CO¹³⁺ at a bond length of 0.8, 4fσ state: a lower bound for an excited state, by cutting at its nodes

An electron moves around two fixed nuclei on the z axis: A, of charge 8, at z = −0.4, and B, of charge 6, at z = 0.4. Its distances are a from A and b from B. In atomic units, without the constant Coulomb energy between A and B,
  H = −∇²/2 + V, with V = −8/a − 6/b.
Use the prolate spheroidal coordinates λ = 5(a + b)/4 and μ = 5(a − b)/4, and let p = λ² − μ², so that λ ≥ 1, −1 ≤ μ ≤ 1 and V = 5μ/p − 35λ/p. The eigenfunctions with angular momentum 0 about the axis can be taken to be a function of λ times a function of μ. E is the energy of the one with no nodes in λ and three nodes in μ, named here by its united-atom limit. Numerically, E ≈ −6.96142 (computed). The task is to prove E ≥ −6.98 without a basis set.

On functions of λ and μ, 0.32p(H + 6.98) acts as the sum of
  L = −(λ² − 1)∂²/∂λ² − 2λ∂/∂λ + 2.2336λ² − 11.2λ and
  M = −(1 − μ²)∂²/∂μ² + 2μ∂/∂μ + 1.6μ − 2.2336μ².
Let F be L's eigenvalue with no nodes, and G be M's with three nodes. If −6.98 is replaced by a higher energy, F + G falls, because p > 0, and it vanishes at E. So the claim is that F + G ≥ 0. Numerically F ≈ −10.8734 and G ≈ 10.9004, so the two lower bounds can afford to lose 0.0270 between them.

To bound an eigenvalue with n nodes, cut the range at any n points. Vanishing there is n conditions, so by the min–max principle the eigenvalue is at least the lowest of the pieces' own lowest eigenvalues, for functions that vanish at the cuts. Nothing is lost if the cuts are at the true nodes. By Barta's inequality, a piece's lowest eigenvalue is at least the infimum of w = Lφ/φ, or Mφ/φ, for any smooth φ that is positive inside it. Take φ to be exp(−S) times a factor that vanishes at the cuts, with separate coefficients in S on each piece. Each round works on one variable, and first tries moving its cuts, if any are free to move. If there are none, or that wins back too little of the loss, it adds a term instead. The terms to try are drawn at random from a short list, with some constants sized from the computed mean of λ. They are judged by the total over the pieces, since moving the cuts can share out a gain. Optimized values are only computed. The losses come from the printed numbers, as does the final percentage, which is rounded up.

λ needs no cut.
On λ ≥ 1, with φ = exp(−αλ),
  w = −α²(λ² − 1) + (2α − 11.2)λ + 2.2336λ².
The best choice is α ≈ 0.465, for which inf w ≈ −12.85.

First cut μ at the nodes of the united atom's spherical harmonic, μ = −0.77, 0 and 0.77.
On −1 ≤ μ ≤ −0.77, with φ = (−0.77 − μ) exp(−αμ),
  w = −α²(1 − μ²) + (1.6 − 2α)μ − 2.2336μ² − 2α(1 − μ²)/(−0.77 − μ) − 2μ/(−0.77 − μ).
The best choice is α ≈ 1.68, for which inf w ≈ 8.11.
On −0.77 ≤ μ ≤ 0, with φ = −μ(0.77 + μ) exp(−αμ),
  w = −α²(1 − μ²) + (1.6 − 2α)μ − 2.2336μ² + (−2 + 1.54μ + 6μ²)/(μ(0.77 + μ)) − 2α(1 − μ²)(−0.77 − 2μ)/(μ(0.77 + μ)).
The best choice is α ≈ 0.902, for which inf w ≈ 10.53.
On 0 ≤ μ ≤ 0.77, with φ = μ(0.77 − μ) exp(−αμ),
  w = −α²(1 − μ²) + (1.6 − 2α)μ − 2.2336μ² − (−2 − 1.54μ + 6μ²)/(μ(0.77 − μ)) + 2α(1 − μ²)(0.77 − 2μ)/(μ(0.77 − μ)).
The best choice is α ≈ −0.786, for which inf w ≈ 11.85.
On 0.77 ≤ μ ≤ 1, with φ = (μ − 0.77) exp(−αμ),
  w = −α²(1 − μ²) + (1.6 − 2α)μ − 2.2336μ² + 2α(1 − μ²)/(μ − 0.77) + 2μ/(μ − 0.77).
The best choice is α ≈ −1.60, for which inf w ≈ 11.11.

Round 1. The bounds lose 2.0 on F and 2.8 on G, so work on G. The lowest piece is −1 ≤ μ ≤ −0.77. A piece's level rises as it shrinks, so adjust the cuts numerically, towards equal bounds. Rounded, the new cuts are at μ = −0.809, −0.068 and 0.76, and inf w on the pieces is 10.59, 10.64, 10.62 and 10.60.

Round 2. The bounds lose 2.0 on F and 0.31 on G, so work on F. The best S is about 0.5λ, for which w is −8.6, −10.6, −12.7, −6.2 and 59.2 at λ = 1.1, 1.5, 2.3, 4.4 and 8.6. Try another term in S:
  term | inf w
  1/(3 + λ) | −11.23
  1/λ | −11.51
  λ³ | not tried, as it would send w to −∞ for large λ
Keep 1/(3 + λ), so that S = αλ + β/(3 + λ).

Round 3. The bounds lose 0.36 on F and 0.31 on G, so work on F. The best S is about 1.3888λ + 27/(3 + λ), for which w is −9.94, −10.87, −11.21, −10.44 and −11.16 at λ = 1.1, 1.5, 2.3, 4.4 and 8.6. Try another term in S:
  term | inf w
  1/(1 + λ) | −10.9247
  λ³ | not tried, as it would send w to −∞ for large λ
  λ² | not tried, as it would send w to −∞ for large λ
  1/λ | −10.8828
Keep 1/λ, so that S = αλ + β/(3 + λ) + γ/λ.

Round 4. The bounds lose 0.0094 on F and 0.31 on G, so work on G. An attempt to move the cuts gains little. The piece whose bound is furthest below its own computed level is −0.068 ≤ μ ≤ 0.76, where the best S is about −0.68μ, for which w is 30.47, 11.48, 10.62, 10.85 and 11.83 at μ = −0.03, 0.16, 0.35, 0.53 and 0.69. Try another term in S:
  term | inf w on each piece
  μ⁴ | 10.709, 10.735, 10.694, 10.705
  μ³ | 10.714, 10.785, 10.750, 10.710
  ln(1 + μ²) | 10.657, 10.964, 11.013, 10.660
Keep ln(1 + μ²), which has the highest total, so that S = αμ + β ln(1 + μ²).

Round 5. The bounds lose 0.0094 on F and 0.24 on G, so work on G. The lowest piece is −1 ≤ μ ≤ −0.809. A piece's level rises as it shrinks, so adjust the cuts numerically, towards equal bounds. Rounded, the new cuts are at μ = −0.8115, −0.0684 and 0.7639, and inf w on the pieces is 10.853, 10.852, 10.852 and 10.855.

Round 6. The bounds lose 0.0094 on F and 0.048 on G, so work on G. An attempt to move the cuts gains little. The piece whose bound is furthest below its own computed level is −1 ≤ μ ≤ −0.8115, where the best S is about 14.6087μ + 12.5 ln(1 + μ²), for which w is 10.939, 10.854, 10.973, 11.392 and 11.774 at μ = −0.99, −0.95, −0.91, −0.86 and −0.83. Try another term in S:
  term | inf w on each piece
  μ² | 10.928, 10.853, 10.861, 10.925
  ln(2 + μ) | 10.927, 10.854, 10.859, 10.925
  ln(2 − μ) | 10.927, 10.853, 10.860, 10.924
  μ⁴ | 10.927, 10.854, 10.858, 10.924
  μ⁶ | 10.925, 10.856, 10.855, 10.922
Keep μ², which has the highest total, so that S = αμ + β ln(1 + μ²) + γμ².

Round 7. The bounds lose 0.0094 on F and 0.047 on G, so work on G. The lowest piece is −0.8115 ≤ μ ≤ −0.0684. A piece's level rises as it shrinks, so adjust the cuts numerically, towards equal bounds. Rounded, the new cuts are at μ = −0.811, −0.0686 and 0.7631, and inf w on the pieces is 10.8876, 10.8843, 10.8851 and 10.8845.

Round 8. The bounds lose 0.0094 on F and 0.016 on G, so work on G. An attempt to move the cuts gains little. The piece whose bound is furthest below its own computed level is −0.0686 ≤ μ ≤ 0.7631, where the best S is about −0.96595μ + 0.4 ln(1 + μ²) − 0.04μ², for which w is 14.793, 10.890, 10.908, 10.886 and 11.023 at μ = −0.03, 0.16, 0.35, 0.53 and 0.7. Try another term in S:
  term | inf w on each piece
  μ³ | 10.8877, 10.8862, 10.9062, 10.8845
  μ⁶ | 10.8877, 10.8889, 10.8937, 10.8845
  ln(2 + μ) | 10.8877, 10.8888, 10.9187, 10.8845
Keep ln(2 + μ), which has the highest total, so that S = αμ + β ln(1 + μ²) + γμ² + δ ln(2 + μ).

Round 9. The bounds lose 0.0094 on F and 0.016 on G, so work on G. The lowest piece is 0.7631 ≤ μ ≤ 1. A piece's level rises as it shrinks, so adjust the cuts numerically, towards equal bounds. Rounded, the new cuts are at μ = −0.81112, −0.06913 and 0.76335, and inf w on the pieces is 10.8972, 10.8970, 10.8969 and 10.8973.

The bounds are now about −10.8828 and 10.8969, whose sum is safely positive. So it is enough to prove F ≥ −10.89 and G ≥ 10.89. On each piece, try subsets of the terms, and keep the fewest that leave room for rounding. Round their coefficients one at a time, optimizing the rest again. With these rounded coefficients, each piece's inequality is one for a polynomial on an interval, and is proved by Bernstein subdivision:
  λ ≥ 1: φ = exp(−S) with S = 1.334λ + 20.5/(3 + λ) + 1.01/λ gives w ≥ −10.89
  −1 ≤ μ ≤ −0.81112: φ = (−0.81112 − μ) exp(−S) with S = 6.13μ + 2.8 ln(1 + μ²) + 0.63μ² gives w ≥ 10.89
  −0.81112 ≤ μ ≤ −0.06913: φ = (0.81112 + μ)(−0.06913 − μ) exp(−S) with S = 1.457μ + 0.37 ln(1 + μ²) − 0.08 ln(2 + μ) gives w ≥ 10.89
  −0.06913 ≤ μ ≤ 0.76335: φ = (0.76335 − μ)(0.06913 + μ) exp(−S) with S = 5.967μ − 0.32 ln(1 + μ²) − 0.8μ² − 14 ln(2 + μ) gives w ≥ 10.89
  0.76335 ≤ μ ≤ 1: φ = (μ − 0.76335) exp(−S) with S = 1.26 ln(1 + μ²) − 8.4 ln(2 + μ) gives w ≥ 10.89
Hence F + G ≥ 0, and E ≥ −6.98, which is within 0.27% of the computed E.